Free energy of the Potts lattice gas on the kagome lattice with second neighbours

The infinite kagome lattice with second neighbours has sites A, B and C in each cell (x,y). The bonds are A–B, A–B(−1,0), A–B(0,−1), A–B(−1,1), A–C, A–C(−1,0), A–C(0,−1), A–C(1,−1), B–C, B–C(1,0), B–C(0,−1), B–C(1,−1) and their translates, where a bare letter means cell 0. Each site is empty (0, with n = 0) or holds a particle a, b or c (n = 1). sᵢⱼ is 1 for two particles of the same species and otherwise 0. The Boltzmann weight has a factor (1/4)^sᵢⱼ for each bond and (1/2)^nᵢ for each site. Z sums these weights on a box of N sites with free boundaries. Bound p = lim (ln Z)/N, which is −βf per site.

Bounds are rounded outwards (lower ones down, upper ones up). Gaps and percentages come from the printed numbers.

Give the states 0, a, b, c independent probabilities (13/19, 2/19, 2/19, 2/19) on every site. By Gibbs–Bogoliubov, p is at least any state's entropy plus its mean log weight, here 0.9706 + 0.1330 ln(1/4) + (6/19) ln(1/2), so p ≥ 0.5673.

Order the sites by y, then x, then letter, and write the weight as a product of one factor W per site, which depends on that site and on a few earlier ones, its shield. Summing over the last site turns its W into a number R(shield), and so on backwards, so each site multiplies Z by between min R and max R. Moving a positive factor from some sites in one W to their translates in another leaves p unchanged, and can make R more even. Each site is numbered 0, and its shield 1, 2, … is the first k of its list, but always includes those before the semicolon, with which it interacts.
A: C(−1,0), B(−1,0), C(1,−1), C(0,−1), B(0,−1); A(1,−1), C(2,−1)
B: A, C(1,−1), A(1,−1), C(0,−1); C(2,−1), B(−1,0), B(1,−1)
C: B, A, B(−1,0); C(−1,0), C(2,−1), C(1,−1), B(1,−1)
Shield states are listed up to permuting the species.

With nothing moved, only the sites that interact with site 0 matter.
A: W = (1/4)^(s₀₁ + s₀₂ + s₀₃ + s₀₄ + s₀₅) · (1/2)^n₀. The 187 sums run from R(aabbc) = 1 + 2×0.0313 + 0.1250 ≈ 1.188 to R(00000) = 1 + 3×0.500 = 2.500.
B: W = (1/4)^(s₀₁ + s₀₂ + s₀₃ + s₀₄) · (1/2)^n₀. The 51 sums run from R(aabc) = 1 + 1/32 + 2×1/8 = 41/32 to R(0000) = 1 + 3×1/2 = 5/2.
C: W = (1/4)^(s₀₁ + s₀₂ + s₀₃) · (1/2)^n₀, so R(000) = 1 + 3×1/2 = 5/2, R(00a) = R(0a0) = R(a00) = 17/8, R(0aa) = R(a0a) = R(aa0) = 65/32, R(0ab) = R(a0b) = R(ab0) = 7/4, R(aaa) = 257/128, R(aab) = R(aba) = R(abb) = 53/32, R(abc) = 1 + 3×1/8 = 11/8.
Hence, rounding outwards, 1.187 × 41/32 × 11/8 ≤ e^(3p) ≤ 2.500 × 5/2 × 5/2, and 0.245 ≤ p ≤ 0.917.

At k = 3, move factors from 1 of B to 0 of A; 3 of B to 0 of A; 4 of B to 0 of C; 2 of C to 0 of A; 1 of C to 0 of B; 3,4 of B to 0,1 of A and 1,2 of C to 0,1 of B.
A: W = (1/4)^(s₀₁ + s₀₂ + s₀₃ + s₀₄ + s₀₅) · (1/2)^n₀ · (4/5)^(3n₀) · (6/5)^s₀₁. The 187 sums run from R(aabbc) = 1 + 0.019 + 0.016 + 0.064 = 1.099 to R(00000) = 1 + 3×0.256 = 1.768.
B: W = (1/4)^(s₀₁ + s₀₂ + s₀₃ + s₀₄) · (1/2)^n₀ · (5/4)^(n₁ + n₃ + n₄) · (5/6)^(n₀ − s₀₁ + s₃₄). The 51 sums run from R(0a00) = 1 + 0.104 + 2×0.417 = 1.938 to R(a0ab) = 1.953 + 0.061 + 0.203 + 0.814 = 3.031.
C: W = (1/4)^(s₀₁ + s₀₂ + s₀₃) · (1/2)^n₀ · (4/5)^(n₀ − n₂) · (6/5)^(n₁ − s₁₂), so R(000) = 11/5, R(00a) = 1 + 1/10 + 2×2/5 = 19/10, R(0a0) = 19/8, R(0aa) = R(aa0) = 73/32, R(0ab) = 2, R(a00) = 57/25, R(a0a) = 219/100, R(a0b) = 48/25, R(aaa) = 289/128, R(aab) = 61/32, R(ab0) = 3/2 + 2×3/20 + 3/5 = 12/5, R(aba) = R(abb) = 183/80, R(abc) = 39/20.
Hence, rounding outwards, 1.099 × 1.937 × 19/10 ≤ e^(3p) ≤ 1.768 × 3.032 × 12/5, and 0.465 ≤ p ≤ 0.852.

Next, arbitrary moved factors are optimized for each side separately, the lower one by a local search. The upper bound is then the Markov entropy decomposition, which replaces the entropy per site by that of a site given its shield. Gaps are relative to Δ = p + 0.1733, the gain over uniformly random states, which is 0.822 at the midpoint of the best bounds.
k | shield states | p ≥ | p ≤ | gap/Δ | time
3 | 253 | 0.629 | 0.720 | 11% | 0.8 s
4 | 289 | 0.633 | 0.693 | 7.3% | 0.6 s
5 | 561 | 0.635 | 0.693 | 7.1% | 0.8 s
6 | 2,145 | 0.640 | 0.666 | 3.2% | 4 s
7 | 8,385 | 0.640 | 0.657 | 2.1% | 35 s

Adding A(1,−1) for A, B(−1,0) for B and C(1,−1) for C at k = 6 divides the gap by 2.2. The Bethe approximation, 0.6612, lies 0.51% of Δ above the best upper bound. At k = 5, the upper bound is 0.917 with nothing moved, 0.801 with one-site factors, 0.695 with pairs and 0.693 with triples, as with all factors.

The local distribution that attains the k = 7 upper bound has, uncertified, ⟨sᵢⱼ⟩ = 0.016 and ⟨nᵢ⟩ = 0.382, against 0.033 and 0.316 in the product state. With the weight (1/2)^(nᵢ) changed to w^(nᵢ), w = 3/8 gives p ≤ 0.553 and w = 2/3 gives p ≤ 0.773. As p is convex in ln w, with slope ⟨nᵢ⟩, chords to p ≥ 0.640 prove 0.30 ≤ ⟨nᵢ⟩ ≤ 0.47, averaged over sites.